20 strictly correlated electrons in a Gaussian dot with a power-law core

In the continuous plane, 20 electrons have a density ρ that is the sum of a part ∝ (1 + r²/4)⁻⁴, holding 1.5, and a part ∝ exp(−r²/4), holding 18.5. Pairs at distance d repel with w = 1/d. V is the least mean repulsion of any plan, a joint distribution of the 20 positions with density ρ.

Bounds on V are rounded outwards (lower ones down, upper ones up), and percentages come from the printed numbers unless stated otherwise.

A first bound uses only ∫r²ρ = 1.5·2 + 18.5·4 = 77. As Σ_{i<j} d² = 20Σ|r_i|² − |Σr_i|², the mean d² of the 190 pairs is at most (2/19)·77 ≈ 8.11, and since w is falling and convex in d², V is at least 190 times w at that d²: V ≥ 66.7.

Upper bounds. The mean number N(r) within r is 1, 2, … at r = 0.424, 0.611, 0.762, 0.896, 1.02, 1.14, 1.26, 1.38, 1.49, 1.61, 1.73, 1.86, 2.00, 2.15, 2.31, 2.49, 2.71, 3.00, 3.43. Cut ρ into 2000 thin annuli of equal weight, deal them into 100 equally likely configurations, optimize each one's angles and rotate it at random. Placing electrons at N(r) = t, 1 + t, 2 + t, … for 0 < t < 1 gives V ≤ 95.523, the zigzag t, 2 − t, 2 + t, 4 − t, 4 + t, … gives 95.407, and annealing the deal gives 95.321 (10 s).

Lower bounds. Suppose w ≥ g = u(r) + u(r′) + Σ_{l≤L} K_l(r, r′) cos lθ at all radii and mutual angles θ, where each kernel K_l is positive semidefinite. Summed over all pairs and self-pairs, its term is a sum of squared multipole moments, which average at least those of ρ (zero for l > 0). So V ≥ 19∫ρu + ½∬ρρK₀ − ½Σ∫ρK_l(r, r). A semidefinite program finds g in 20 radial splines, and interval arithmetic checks it everywhere, lowering it slightly where needed. Gaps to the best plan are relative to its repulsion:
L | unknowns | V ≥ | gap | time | g at r = r′ = 1.6
0 | 210 | 64.718 | 32% | 5 s | 0.312
1 | 420 | 83.007 | 13% | 12 s | 0.441 + 0.193 cos θ
2 | 630 | 89.993 | 5.6% | 12 s | 0.517 + 0.304 cos θ + 0.099 cos 2θ
3 | 840 | 93.022 | 2.4% | 11 s | 0.567 + 0.378 cos θ + 0.159 cos 2θ + 0.054 cos 3θ
4 | 1050 | 94.369 | 1.0% | 14 s | 0.603 + 0.435 cos θ + 0.205 cos 2θ + 0.091 cos 3θ + 0.031 cos 4θ
6 | 1470 | 95.158 | 0.17% | 26 s | 0.644 + 0.503 cos θ + 0.261 cos 2θ + 0.137 cos 3θ + 0.067 cos 4θ + 0.028 cos 5θ + 0.009 cos 6θ
8 | 1890 | 95.223 | 0.10% | 42 s | 0.655 + 0.522 cos θ + 0.278 cos 2θ + 0.151 cos 3θ + 0.079 cos 4θ + 0.037 cos 5θ + 0.015 cos 6θ + 0.005 cos 7θ + 0.001 cos 8θ
12 | 2730 | 95.227 | 0.099% | 77 s | 0.655 + 0.521 cos θ + 0.277 cos 2θ + 0.151 cos 3θ + 0.078 cos 4θ + 0.037 cos 5θ + 0.015 cos 6θ + 0.005 cos 7θ + 0.001 cos 8θ
Terms of g under 0.0005 in size are left out.

So 95.227 ≤ V ≤ 95.321. What follows is uncertified. In the best plan, multipole fluctuations account for 3% of the unrounded gap (l = 0), 4% (l = 1), 7% (l = 2), 4% (l = 3), 5% (l = 4) and 5% (l = 5). The rest is any other l, w − g on the plan's pairs, and discretization.

The bound's derivative approximates the Kantorovich potential v = δV/δρ; a trap −v would balance the repulsion. The last three columns are averages over the best plan, for an electron at r and for the count within r:
r | N(r) | ρ | v − v(4.3) | r² × outward force | distance to nearest neighbour | count's variance
0.19 | 0.21 | 1.8 | 9.98 | 0.03 | 0.78 | 0.2
0.33 | 0.61 | 1.8 | 9.82 | 0.14 | 0.78 | 0.2
0.72 | 2.71 | 1.5 | 9.00 | 1.42 | 0.80 | 0.4
0.99 | 4.74 | 1.3 | 8.18 | 3.21 | 0.83 | 0.6
1.2 | 6.50 | 1.1 | 7.46 | 5.12 | 0.85 | 0.7
1.5 | 9.07 | 0.90 | 6.39 | 8.19 | 0.95 | 0.8
1.7 | 10.72 | 0.76 | 5.67 | 10.28 | 1.0 | 0.4
2 | 13.01 | 0.56 | 4.64 | 13.19 | 1.1 | 1.1
2.3 | 14.95 | 0.40 | 3.69 | 15.68 | 1.2 | 0.6
2.8 | 17.34 | 0.21 | 2.38 | 17.94 | 1.5 | 0.7
3.7 | 19.38 | 0.049 | 0.741 | 19.52 | 2.1 | 0.2
4.3 | 19.81 | 0.015 | 0 | 19.78 | 2.5 | 0.2

How closely the rounded series for g follow w at r = r′ = 1.6 (rounded and not yet lowered, they can slightly exceed it):
θ | w | L = 1 | L = 2 | L = 4 | L = 12
15° | 2.394 | 0.627 | 0.896 | 1.281 | 1.552
30° | 1.207 | 0.608 | 0.830 | 1.067 | 1.154
45° | 0.817 | 0.577 | 0.732 | 0.815 | 0.817
60° | 0.625 | 0.538 | 0.620 | 0.612 | 0.623
75° | 0.513 | 0.491 | 0.510 | 0.489 | 0.513
90° | 0.442 | 0.441 | 0.418 | 0.429 | 0.442
105° | 0.394 | 0.391 | 0.353 | 0.393 | 0.395
120° | 0.361 | 0.345 | 0.316 | 0.359 | 0.362
150° | 0.324 | 0.274 | 0.303 | 0.313 | 0.324
180° | 0.312 | 0.248 | 0.312 | 0.313 | 0.312

Each program's dual is a relaxed pair distribution. In any plan 20 + 2⟨Σ_{i<j} cos lθ⟩ is a mean square, but these distributions need to keep it nonnegative only for l ≤ L:
l | L = 1 | L = 2 | L = 4 | L = 12 | plan
1 | 0.1 | 0.2 | 0.2 | 0.3 | 0.2
2 | −351 | 0.5 | 0.4 | 0.4 | 0.4
3 | 76 | −336 | 3 | 2.2 | 1.6
4 | 373 | 92 | 1.2 | 5 | 5
5 | −68 | 48 | −262 | 1.2 | 2.9
6 | −303 | 330 | 121 | 17 | 10